The ground-state spin of Mn₁₆ as a trivalent cage of 3 triangles, 3 quadrilaterals, 1 hexagon and 3 heptagons

All 16 sites are Mn²⁺ (s = 5/2). H = Σ J Sᵢ·Sⱼ over 24 bonds (model values, cm⁻¹):
J = 6 on the path 1–2–…–16, 1–12, 1–13, 2–4, 3–15, 5–8, 6–11, 7–10, 9–16, 14–16
Without diagonalizing, which total spin from 0 to 40 has the least energy E(S)? M is the total Sᶻ.

Bounds are rounded outwards (lower ones down, upper ones up). Differences and the percentage come from the printed bounds.

Lieb–Mattis fails on the loop 1–12–13–1, with its 3 antiferromagnetic bonds. A best collinear state turns 2, 5, 7, 9, 11, 13, 15 down and frustrates 1–12, 3–4, 14–16, for an energy −900 + 2×112.5 = −675 and |M| = 5. A matrix-product state certifies E(1) ≤ −797.46. Any sector with a lower bound above that is out.

Split H − 27M into solvable pieces, whose minima add up to a lower bound. S(A) sums the spins on the sites A, and a ⊗ b → c gives the sizes of two spins and of their sum. M′ is a piece's own M:
  6 S₁·S₂ − 11M′ is least at 5/2 ⊗ 5/2 → 1: 6×(−7.75) − 11×1 = −57.5; likewise S₃·S₁₅ and S₁₃·S₁₄
  4.5 S₄·S₅ − 9M′ is least at 5/2 ⊗ 5/2 → 1: 4.5×(−7.75) − 9×1 = −43.875; likewise S₉·S₁₆ and S₁₁·S₁₂
  1.75 S₅·S₆ − 3.5M′ is least at 5/2 ⊗ 5/2 → 1: 1.75×(−7.75) − 3.5×1 = −17.0625; likewise S₅·S₈, S₆·S₁₁, S₈·S₉, S₉·S₁₀ and S₁₀·S₁₁
  0.25 S₅·S(4,6) − M′ is least at 5/2 ⊗ 5 → 7/2: 0.25×(−11.5) − 1×(7/2) = −6.375; likewise S₅·S(4,8), S₉·S(8,16), S₉·S(10,16), S₁₁·S(6,12) and S₁₁·S(10,12)
  S₅·S(4,6,8) is least at 5/2 ⊗ 15/2 → 5: −21.25; likewise S₉·S(8,10,16) and S₁₁·S(6,10,12)
  3 S(1,12,13)² − 16M′ is least at spin 5/2: 3×8.75 − 16×(5/2) = −13.75; likewise S(2,3,4)² and S(14,15,16)²
  3 S(5,7)·S(6,8) − 9M′ is least at 5 ⊗ 5 → 2: 3×(−27) − 9×2 = −99; likewise S(6,10)·S(7,11) and S(7,9)·S(8,10)
Bonds in several pieces get their full J: 4.5 + 1 + 2×0.25 = 6 on 4–5; 3 + 1.75 + 1 + 0.25 = 6 on 5–6; 2×3 = 6 on 6–7 (and bonds equivalent by symmetry). The pieces' fields total 16 + 11 = 27 on 1, 2, 3, 13, 14, 15; 16 + 9 + 2×1 = 27 on 4, 12, 16; 2×9 + 2×3.5 + 2×1 = 27 on 5, 6, 8, 9, 10, 11; 3×9 = 27 on 7. Subtract the squares' s(s+1) terms, 236.25. The sum is −3×57.5 − 3×43.875 − 6×17.0625 − 6×6.375 − 3×21.25 − 3×13.75 − 3×99 − 236.25 = −1083, so at M = S, E(S) ≥ −1083 + 27S. That reaches −797.46 at S ≈ 10.58, and excludes S ≥ 11.

A moment bound minimizes ⟨H⟩ requiring only ⟨O†O⟩ ≥ 0 for spin polynomials O of a given degree (at degree 3, scalars and vectors on connected sites), and that S² acts as S(S+1) in the moments used. Optimality adds two facts about a sector's lowest state: ⟨[H, Sᵢ·Sⱼ×Sₖ]⟩ = 0, and ⟨[O, [H, O]]⟩ ≥ 0 for O = Σ c Sᵢ·Sⱼ. Certified bounds on E(S) (costs are for S = 1), with a dash where one wasn't run:
S | multiplets | degree 1 (26 moments, <0.1 s) ≥ | degree 2 (1302, 4 s) ≥ | + optimality (1302, 6 s) ≥ | + degree 3 (3882, 33 s) ≥ | trial ≤
0 | 1.7×10⁹ | −980.01 | −806.99 | −805.22 | −800.33 | −795.72
1 | 4.9×10⁹ | −984.37 | −807.80 | −806.19 | −801.56 | −797.46
2 | 7.9×10⁹ | −982.50 | −805.49 | −804.02 | −799.52 | −795.62
3 | 1.0×10¹⁰ | −976.82 | −800.18 | −798.81 | −794.44 | –
4 | 1.2×10¹⁰ | −968.96 | −792.44 | – | – | –
5 | 1.4×10¹⁰ | −959.13 | −782.56 | – | – | –
6 | 1.4×10¹⁰ | −947.34 | −770.58 | – | – | –
7 | 1.4×10¹⁰ | −933.57 | −756.48 | – | – | –
8 | 1.4×10¹⁰ | −917.83 | −740.25 | – | – | –
9 | 1.3×10¹⁰ | −900.12 | −721.86 | – | – | –
10 | 1.1×10¹⁰ | −880.43 | −701.29 | – | – | –
The spins not listed are already excluded.

Degree 1 removes none; degree 2 removes S = 4 to 10; optimality removes none; degree 3 removes S = 3. E(1) is enclosed to 4.1 cm⁻¹ (0.51% of 797.46). The bounds don't decide among S = 0, 1 and 2. The trial energy for S = 0 is 1.74 cm⁻¹ above that for 1, and E(0) is enclosed to 4.61. The collinear 5 is ruled out.

Uncertified mean ⟨Sᶻᵢ⟩ at M = S = 1 in the last relaxation (trial state in brackets): −0.26 (−0.28) on {1,2,3,13,14,15}, 1.17 (1.23) on {4,12,16}, −1.16 (−1.18) on {5,9,11}, 1.25 (1.24) on {6,8,10}, −1.18 (−1.18) on {7}. Over all sites they add up to M, apart from rounding.